Bottom of the lowest band, from local energies, in a tetragonal lattice with space group P4₃22

A particle in the infinite continuum has H = −∇² + V, where

V = −C₁ + 1.5 C₂
C₁ = cos x + cos y
C₂ = sin x sin z + sin y cos z

The coordinates are the phases bᵢ·r of the cell's reciprocal basis, so ∇² = ∂x² + ∂y² + 0.75∂z², with energies in units of ħ²b₁²/2m. Reciprocal vectors G = (h, j, l) have integer entries, and |G|² = h² + j² + 0.75l². Bound the least energy E₀, which is measured from V's mean.

Bounds are rounded outwards (lower ones down, upper ones up). Percentages come from the printed numbers.

Term by term V ≥ −(1×2 + 1.5×2) = −5, and subdividing the cell proves V ≥ v = −2.92. To improve on E₀ ≥ −2.92, write H = (∇ + ∇S)†·(∇ + ∇S) + ε, with S real and periodic. Here ε = V + ∇²S − |∇S|² is the local energy of exp(−S). The first term is nonnegative and annihilates exp(−S), so min ε ≤ E₀ ≤ max ε (Barta).

Build S from C₁ and C₂. Each symmetrized wave C below has −∇²C = tC, so its coefficient in ∇Cᵢ·∇Cⱼ is that in CᵢCⱼ times (tᵢ + tⱼ − t)/2.

wave | t | size at most
C₁ | 1 | 2
C₂ | 1.75 | 2
C₃ = cos x cos y | 2 | 1
C₄ = cos x sin y cos z + sin x cos y sin z | 2.75 | 2
C₅ = cos 2x + cos 2y | 4 | 2
C₆ = sin 2x sin z + sin 2y cos z | 4.75 | 2
C₇ = sin x sin y sin 2z | 5 | 1
C₈ = cos 2x cos 2z − cos 2y cos 2z | 7 | 2

C₁² = 1 + 2 C₃ + (1/2) C₅, so |∇C₁|² = 1 − (1/2) C₅
C₁C₂ = C₄ + (1/2) C₆, so ∇C₁·∇C₂ = −(1/2) C₆
C₂² = 1/2 − (1/4) C₅ + C₇ + (1/4) C₈, so |∇C₂|² = 7/8 + (1/16) C₅ − (3/4) C₇ − (7/16) C₈

For S = s₁C₁ + s₂C₂, ε has mean −s₁² − 0.875 s₂², and its terms include C₁ times −1 − s₁ and C₂ times 1.5 − 1.75 s₂.

The coefficients −1 and 6/7 would make ∇²S cancel V. Tuned for a term-by-term estimate, S = −0.23 C₁ + 0.64 C₂ gives
ε = −0.4113 − 0.77 C₁ + 0.38 C₂ + 0.00085 C₅ − 0.1472 C₆ + 0.3072 C₇ + 0.1792 C₈.
The waves add up to at most 3.262 in size, so E₀ ≥ −3.68, which is no better than v.

Tuned for the true minimum, S = −0.48 C₁ + 0.5 C₂ gives
ε = −0.44915 − 0.52 C₁ + 0.625 C₂ + 0.099575 C₅ − 0.24 C₆ + 0.1875 C₇ + 0.109375 C₈.
At (0, π/2, π), ε ≈ −1.38, and subdivision proves −1.45 ≤ ε ≤ 1.4 everywhere.

Since min ε is concave in S, it can be maximized numerically, and then proved by subdivision. The listed waves join S in order of their terms' sizes in the last ε above. The shortfall is measured from the upper end of −1.1586 ≤ E₀ ≤ −1.1585, which Ritz's method and a Schur complement give in 642 fully symmetric functions (the ground state is positive, so it has that symmetry).

waves in S | rounded coefficients of C₁, C₂ | E₀ ≥ | relative shortfall | time
C₁ and C₂ | −0.48, 0.49 | −1.45 | 25% | 83 ms
+ C₆, C₈ | −0.50, 0.56 | −1.41 | 22% | 0.5 s
+ C₃, C₄, C₅, C₇ | −0.64, 0.64 | −1.236 | 6.7% | 4.0 s
+ 8 more from the previous row's ε | −0.71, 0.70 | −1.203 | 3.8% | 0.7 s
+ 16 more from the previous row's ε | −0.75, 0.72 | −1.173 | 1.3% | 1.2 s

Second-order perturbation theory gives −1²×1/1 − 1.5²×(1/2)/1.75 ≈ −1.643, which is provably too low, by about 42% of |E₀|.

Scale V by λ, and compare the first row's bound and relative shortfall with those of the Schur complement on the 3 functions of least t, which lowers λV among the rest to a floor proved afresh for each λ. Barta's bounds use the unrounded coefficients.

λ | E₀ at most | floor of λV | rounded coefficients in S | Barta | Schur
0.25 | −0.0989 | −0.729 | −0.20, 0.18 | −0.1783 (80%) | −0.1005 (1.6%)
1 | −1.1585 | −2.92 | −0.48, 0.49 | −1.45 (25%) | −1.74 (50%)
4 | −7.73 | −11.7 | −1.0, 1.2 | −8.24 (6.6%) | −12.42 (61%)
16 | −38.1 | −46.7 | −2.1, 2.6 | −39.4 (3.4%) | −56.7 (49%)

Barta's bound is the higher only at λ = 1, 4 and 16.